The mean radius and kinetic energy of a valence electron in Hellmann's pseudopotential, for l = 0

One particle moves in the 3D continuum with H = −½∇² + V, where V = −1/r + 2 exp(−4r)/r. Its lowest state with angular momentum l = 0 is ψ, with energy E₀. Enclose the mean radius ⟨r⟩ and the kinetic energy ⟨T⟩, using trial functions that are exp(−κr) times a polynomial of n terms. Bounds are rounded outwards. Widths are taken from the printed bounds; other table entries, intermediate steps and diagnostics use unrounded values.

The bound τ is rounded up, except where it multiplies another number. The table's energies E and the margin after “within” are rounded up too.

The core term is positive, so V ≥ −1/r, and the second l = 0 level is at least that Coulomb problem's, β = −1/8.

Take the radial trial function φ = (1 + 2r)g, with g = exp(−6r/5). Averages over the density g²r² are [rᵏ exp(−μr)] = (864/125)(k + 2)!/(12/5 + μ)^(k + 3). Hφ = hg, with h = −9/(5r) + 52/25 − 36r/25 + (2/r + 4) exp(−4r). The squared norm is 1 + 5 + 25/3 = 43/3, while [(1 + 2r)h] = −54/25 − 38/25 + 17/5 − 6 + 27/80 + 27/64 + 405/2048 = −272531/51200 ≈ −5.32287 and [h²] ≈ 2.05256. So E ≈ −0.37136, which before rounding leaves the variance σ² ≈ 0.0052915. By Temple and Eckart, φ's angle to ψ has tan θ ≤ τ = σ/(β − E) = 0.072743/0.24636 ≈ 0.2953.

A small angle alone does not bound an unbounded A. But expanding ⟨ψ|A|φ⟩ about either state shows that their means differ by at most τ(Δ + Δ_ψ), where Δ and Δ_ψ are the standard deviations of A in φ and ψ. For A = r, φ has ⟨A⟩ = 485/258 ≈ 1.880 and ⟨A²⟩ = 4525/1032, so Δ = 0.9224. The gap limits ψ's spread: Aψ's excited part has the energy ½⟨A′²⟩, so Δ_ψ² ≤ ⟨A′²⟩/(2(β − E)) ≤ 1.425². So ⟨A⟩ ≤ 1.880 + 0.2953×(0.9224 + 1.425) ≈ 2.58. From below, A ≥ 0 is enough (Weinhold): ⟨A⟩ ≥ ⟨ψ|A|φ⟩²/1.880 ≥ (1.880 − 0.2953×0.9224)²/(1.880(1 + τ²)) ≈ 1.264.

Take A = T. For l = 0, the kinetic energy T obeys T/2 − 1/r ≥ −1, so T ≤ 2(H + 1). The error δ = φ − ψ cos θ has ‖δ‖² ≤ τ²/(1 + τ²) = 0.0802 and, by Temple, ⟨δ|H − E₀|δ⟩ = E − E₀ ≤ σ²/(β − E) = 0.0215. So ⟨δ|T|δ⟩ ≤ 2(0.0215 + 0.0802×0.6286) ≈ 0.144. In φ, ⟨A⟩ = 294/1075 ≈ 0.2735, and since √⟨A⟩ is a norm, cos θ √⟨A⟩ in ψ is within 0.380 of 0.5230. That gives [0.020, 0.885].

Each row takes the round κ with the least τ, in a range set by a numerical estimate of ⟨r⟩, with round coefficients up to n = 2 and Ritz vectors beyond, all evaluated in exact rationals. The times leave out the search:
n | κ | ms | E | σ | τ | ⟨r⟩ in φ | in ψ | ⟨T⟩ in φ | in ψ
1 | 1/2 | 0.4 | −0.335000 | 0.321 | 1.53 | 3.000 | [0.01, 8.01] | 0.1250 | [0.0, 10.1]
2 | 6/5 | 0.9 | −0.371363 | 0.0727 | 0.296 | 1.880 | [1.26, 2.58] | 0.2735 | [0.020, 0.885]
3 | no smaller τ found | – | – | – | – | – | – | – | –
4 | 4/3 | 3 | −0.374183 | 0.00807 | 0.0324 | 1.987 | [1.91, 2.07] | 0.2544 | [0.213, 0.300]
6 | 5/4 | 6 | −0.374226 | 0.00640 | 0.0257 | 1.994 | [1.93, 2.06] | 0.2536 | [0.220, 0.290]
8 | 1 | 9 | −0.374226 | 0.00595 | 0.0239 | 1.993 | [1.94, 2.06] | 0.2536 | [0.222, 0.287]
12 | 7/4 | 20 | −0.374228 | 0.00105 | 0.00422 | 1.993 | [1.984, 2.004] | 0.2536 | [0.248, 0.260]

The last intervals are 1.0% and 4.7% of their middles wide. Finite differences (uncertified) give ⟨r⟩ = 1.993 and ⟨T⟩ = 0.2536, and the rest of the spectrum from −0.108, so β keeps 94% of the gap. The worked φ's true tan θ is 0.077, against 0.30. For ⟨r⟩, the true Δ_ψ is 1.06, against the last row's bound of 1.42.